14 spin-polarized fermions on Haldane's sphere at 2l = 24 with Gaussian repulsion in graphene's n = 1 level

N = 14 spin-polarized fermions share the 25 orbitals of one Landau level on a sphere, a finite shell with l = 12. That is one flux quantum below the value 2l = 2 N − 3 of the Moore–Read ν = 1/2 state. With n_m the number of pairs of angular momentum 2l − m (m odd), and Haldane's pseudopotentials V_m as coefficients,
H = 0.15 n₁ + 0.043 n₃ + 0.01 n₅ + 0.002 n₇.
These are the rounded values for exp(−r²/2) in graphene's n = 1 level (equal parts of n = 0 and n = 1), with r the chord in magnetic lengths ℓ and radius √(23/2). There is no neutralizing background. Bound the ground-state energy E.

Bounds are rounded outwards (lower ones down, upper ones up), and the certificate's constant down. Gaps come from the printed numbers.

The 12 numbers n_m ≥ 0 sum to 91. Spread evenly over the pair states they give 2.839, the mean energy of all 4,457,400 states. The occupations 1100001111111000000111110 of the L_z orbitals give E ≤ 2.361. An unrestricted determinant (0.2 s) gives E ≤ 2.301. The best vector in 95,514 occupation states (13 s) gives E ≤ 2.140. Gaps to the best upper bound are given as shares of the 0.699 gained below that mean.

Minimizing ⟨H⟩ over mean n_m, under conditions that every state obeys, bounds E from below. The rank-k density multipole has the square G_k = 14 + 2 Σ R_k(m) n_m ≥ 0, where the 6j symbol in R_k(m) = 25(−1)^m{12 12 24−m; 12 12 k} makes it a polynomial in x = (24 − m)(25 − m)/312 − 1: R₁ = x, R₂ = (312 x² + x − 104)/207. The eleven holes form h_m = n_m − (3/25) w_m ≥ 0 pairs in a channel of w_m states, so n₁ ≥ 141/25, n₃ ≥ 129/25, n₅ ≥ 117/25 and so on.
With G₁ alone, the minimum 0.132 has n₇ = 728/11 and n₉ = 273/11, where R₁ ≈ −0.019, −0.231 and G₁ = 0. Dually, with rounded multipliers, every V_m ≥ 0.0021 + 0.0095 R₁, and Σ R_k n_m ≥ −7, so E ≥ 91·0.0021 − 7·0.0095 ≥ 0.124.
With G₁ and G₂ alone, the minimum 0.734 has n₃ ≈ 1.49, n₅ ≈ 67.04 and n₂₃ ≈ 22.47, where R₂ ≈ −0.152, −0.430, 0.981 and G₁ = G₂ = 0. Dually, again with rounded multipliers, every V_m ≥ 0.0174 + 0.0697 R₁ + 0.0528 R₂, so E ≥ 91·0.0174 − 7·0.1225 ≥ 0.725.
With G₁, …, G₃ alone, the minimum 1.631 has n₃ ≈ 34.71, n₅ ≈ 13.91, n₁₃ ≈ 25.54 and n₁₅ ≈ 16.84, where R₃ ≈ −0.449, −0.312, 0.391, 0.173 and G₁ = G₂ = G₃ = 0.
With G₁, …, G₄ alone, the minimum 1.865 has n₁ ≈ 1.76, n₃ ≈ 37.24, n₉ ≈ 3.94, n₁₁ ≈ 38.83 and n₂₃ ≈ 9.23, where R₄ ≈ −0.298, −0.287, 0.202, −0.134, 0.936 and G₁ = G₂ = G₃ = G₄ = 0.
Each row gives the bound, and the multipole that its minimum violates most, both from unrounded n_m.
conditions | E ≥ | gap | worst multipole | time
G_k, k ≤ 1 | 0.132 | 287% | G₂ = −73 | <1 ms
G_k, k ≤ 2 | 0.734 | 201% | G₃ = −72 | <1 ms
G_k, k ≤ 3 | 1.631 | 73% | G₄ = −34 | 1 ms
G_k, k ≤ 4 | 1.865 | 39% | G₁₁ = −39 | <1 ms
G_k, k ≤ 5 | 1.907 | 33% | G₁₃ = −19 | 1 ms
G_k, k ≤ 6 | 1.907 | 33% | G₁₃ = −19 | 1 ms
G_k, k ≤ 8 | 1.907 | 33% | G₁₃ = −19 | 2 ms
G_k, k ≤ 10 | 1.910 | 33% | G₁₁ = −6.8 | 3 ms
G_k, k ≤ 12 | 1.914 | 32% | G₁₃ = −6.4 | 3 ms
G_k, k ≤ 16 | 1.923 | 31% | G₂₁ = −3.5 | 5 ms
G_k, k ≤ 20 | 1.923 | 31% | G₂₁ = −3.5 | 9 ms
G_k, k ≤ 24 | 1.928 | 30% | all ≥ 0 | 9 ms
all G_k, holes | 1.949 | 27% | all ≥ 0 | 10 ms
Onsager's choice, subtracting the potential's own multipole expansion, gives 1.869 (gap 39%).

A rounded certificate for the full linear program subtracts
0.042 G₁ + 0.03936 G₂ + 0.02107 G₃ + 0.00546 G₄ + 0.00021 G₁₃ + 0.00008 G₂₁ + 0.02104 h₁ + 0.00131 h₇ + 0.00075 h₉ + 0.00023 h₁₇ + 0.0004 h₁₉
from H, leaving the constant −1.38663 and pair energies ≥ 0.03665. So E ≥ 91·0.03665 − 1.38663 ≥ 1.948. The best trial state's excess of 0.192 over that sits, by unrounded values, in G₃ (30%), h₁ (27%), G₂ (17%), G₄ (16%) and h₇ (4%), with the other 6% in smaller terms. The unrounded certificate, which isn't printed, proves the stronger 1.949.

For cubic O, O†O + OO† has no three-body part, so it constrains the n_m too. Its positivity for O = a†a†a† (T1: 31 blocks up to 4×4, 50 ms) gives 1.997 (gap 20%). Adding O = a†a†a (T2: 35 blocks up to 12×12, 0.1 s) gives 2.082 (gap 8.3%). In all, 2.082 ≤ E ≤ 2.140, with the lower bound from the run with T2, whose own certificate isn't printed.

The mean n_m for m ≤ 19 at each optimum, and the structure factor from all the unrounded n_m (uncertified):
m | x | spread evenly | linear program | + T1, T2 | best trial
1 | 0.77 | 14.26 | 5.64 | 7.58 | 8.13
3 | 0.48 | 13.04 | 21.76 | 18.44 | 18.10
5 | 0.22 | 11.83 | 15.95 | 13.48 | 12.23
7 | −0.02 | 10.62 | 4.20 | 9.18 | 9.46
9 | −0.23 | 9.40 | 3.72 | 8.23 | 9.43
11 | −0.42 | 8.19 | 13.31 | 8.39 | 8.96
13 | −0.58 | 6.98 | 14.35 | 8.06 | 7.60
15 | −0.71 | 5.76 | 3.39 | 6.75 | 6.01
17 | −0.82 | 4.55 | 1.80 | 4.99 | 4.59
19 | −0.90 | 3.34 | 1.32 | 3.28 | 3.36
G_k/14 for k = 1, …, 12, linear program: 0, 0, 0, 0, 0.93, 2.78, 0.19, 0.60, 0.86, 0.31, 0.04, 0.27.
+ T1, T2: 0.00, 0.04, 0.12, 0.28, 1.21, 1.20, 0.90, 0.68, 0.50, 0.37, 0.29, 0.25.
Best trial: 0.01, 0.06, 0.19, 0.41, 0.92, 1.21, 0.95, 0.66, 0.47, 0.35, 0.28, 0.27.

Adding ⟨H⟩ ≤ 2.14 and extremizing each quantity proves that every ground state has 7.30 ≤ ⟨n₁⟩ ≤ 8.96, 14.54 ≤ ⟨n₃⟩ ≤ 20.62, 7.28 ≤ ⟨G₆⟩ ≤ 28.69 and G₁ ≤ 1.25. As L(L + 1) = 156 G₁, its angular momentum is L ≤ 13, out of a possible 77.